Rotational levels of ⁶⁹Ga³²S up to J = 80

For the ²Σ⁺ state of ⁶⁹Ga³²S, with electron spin ignored, let ρ = r/(2.097 Å) > 0 be the scaled bond length and z = 1 − 1/ρ. At rotational quantum number J, in cm⁻¹,

H_J = 0.1755(−d²/dρ² + J(J + 1)/ρ²) + V, V = 274900z² − 460000z³ − 320000z⁴ + 79000z⁵ + 14000000z⁶.

The constant B = 0.1755 belongs to the reduced mass 21.841 u. V was fitted to B3LYP/def2-TZVPP energies from 1.89 to 2.44 Å (rms error 1 cm⁻¹ about its unrounded minimum) and made to keep a single well outside that range; the rounded numbers define H_J.

Bound the lowest eigenvalue E(J) for J ≤ 80, and the rotational constant B₀ = 0.1755⟨1/ρ²⟩ of the J = 0 state. All claims are about this model, not about experiment.

Bounds, including the coefficients of linear ones, the range of B₀'s percentage change and any figure marked "at least", are rounded outwards (lower ones down, upper ones up). Gaps and percentages come from the printed numbers.

By Sturm's theorem V ≥ 191800z² for all z < 1. The right side is Kratzer's potential, 191800/ρ² − 383600/ρ + 191800. Its 1/ρ² term joins the centrifugal one, leaving a Coulomb problem at any J. With g = 191800/0.1755 = 1092877.49 and n = ½ + √(g + (J + ½)²),

E(J) ≥ 191800·(1 − g/n²).

At J = 0, n = 1045.907931 and E ≥ 183.3; at J = 80, n = 1049.002619 and E ≥ 1312.2. The curve 191000z², also under V and with its own g = 1088319.09, gives a lower bound β on the next level when n is raised by 1.

Trial functions ρ^p exp(−bρ) have rational moments. For J = 0 take p = 1248.26 and b = 1246, so that (2496.52 − k)⟨zᵏ⁺¹⟩ = (4.52 − 2k)⟨zᵏ⟩ + k⟨zᵏ⁻¹⟩ and ⟨z⟩ = 0.00181, ⟨z²⟩ = 0.000402546, ⟨z³⟩ = 1.54×10⁻⁶, ⟨z⁴⟩ = 4.83×10⁻⁷, ⟨z⁵⟩ = 1.79×10⁻⁹ and ⟨z⁶⟩ = 9.66×10⁻¹⁰. The kinetic energy is 0.1755·1246²/2495.52 = 109.182 and ⟨V⟩ = 110.660 − 0.706 − 0.155 + 0.0001 + 0.014. The sum ε, rounded up below, is an upper bound, and with the variance σ² Temple's lower bound is ε − σ²/(β − ε).

J | Kratzer's bound | p | b | ε | σ² | β | Temple's bound
0 | 183.3 | 1248.26 | 1246 | 219.00 | 81.4 | 548.1 | 218.74
20 | 256.9 | 1247.6 | 1245 | 292.45 | 81.5 | 621.4 | 292.20
40 | 470.3 | 1243.6 | 1240 | 505.59 | 82.9 | 834.2 | 505.33
60 | 822.6 | 1242.2 | 1237 | 857.75 | 82.3 | 1185.5 | 857.49
80 | 1312.2 | 1237.4 | 1230 | 1347.84 | 83.0 | 1673.7 | 1347.58

At J = 80 the gap between the bounds, relative to the rotational energy 1129, is 3.2% with Kratzer's curve (300 ms) and 0.023% with Temple's (60 ms, given β). Mixing in the powers ρ^(p−2) to ρ^(p+2) gives [1347.77057, 1347.77079], or 1.9×10⁻⁵% (4 ms, given β, p and b), and with ρ^(p−4) to ρ^(p+4) the gap is 8.9×10⁻⁸% (7 ms). Those nine functions give 218.932802 ≤ E(0) ≤ 218.932803, 292.385884 ≤ E(20) ≤ 292.385885, 505.523968 ≤ E(40) ≤ 505.523969, 857.685444 ≤ E(60) ≤ 857.685445 and 1347.770757 ≤ E(80) ≤ 1347.770758.

H_J is linear in λ = J(J + 1), so E is a minimum of linear functions and concave in λ. It lies above the chord from λ = 0 to 6480, and below the line given by the J = 0 trial function, whose ⟨1/ρ²⟩ is 2492²/(2496.52·2495.52). For all 81 values of J at once,

218.932 + 0.174203λ ≤ E(J) ≤ 219 + 0.174936λ.

At J = 40 (λ = 1640) this reads 504.62492 ≤ E ≤ 505.89504. The chord loses 0.90 there, against 35 for Kratzer's curve.

B₀ is the slope at λ = 0, so it lies between the slopes of the chords on either side. The operator is just as well defined for the unphysical λ = ±¼. Thirteen functions give E ≥ 218.8890684238 at λ = −¼, E ≤ 218.9328023359 at 0 and E ≥ 218.9765362336 at ¼, so 0.174935590 ≤ B₀ ≤ 0.174935649. Zero-point motion thus changes the rotational constant of ⁶⁹Ga³²S by −0.3217% to −0.3215%. Dunham's first-order estimate, with ω = 2√(0.1755·274900) and a₁ = −460000/274900 − 2, is B + 3B²(1 + a₁)/ω = 0.17493769, too high by at least 2.0×10⁻⁶.

Concavity also makes the rigid rotor E(0) + B₀λ an upper bound. Its certified excess, beside the usual centrifugal estimate (0.1755²/274900)λ², is:

J | excess | estimate
20 | [0.019864, 0.019892] | 0.0197641
40 | [0.303200, 0.303300] | 0.30135
60 | [1.51161, 1.51184] | 1.5009
80 | [4.74466, 4.74506] | 4.7047

At J = 80 the estimate is too low by at least 0.039.

Gaps and ratios use the printed bounds unless stated. Intermediate decimals and uncertified values are each rounded from full precision.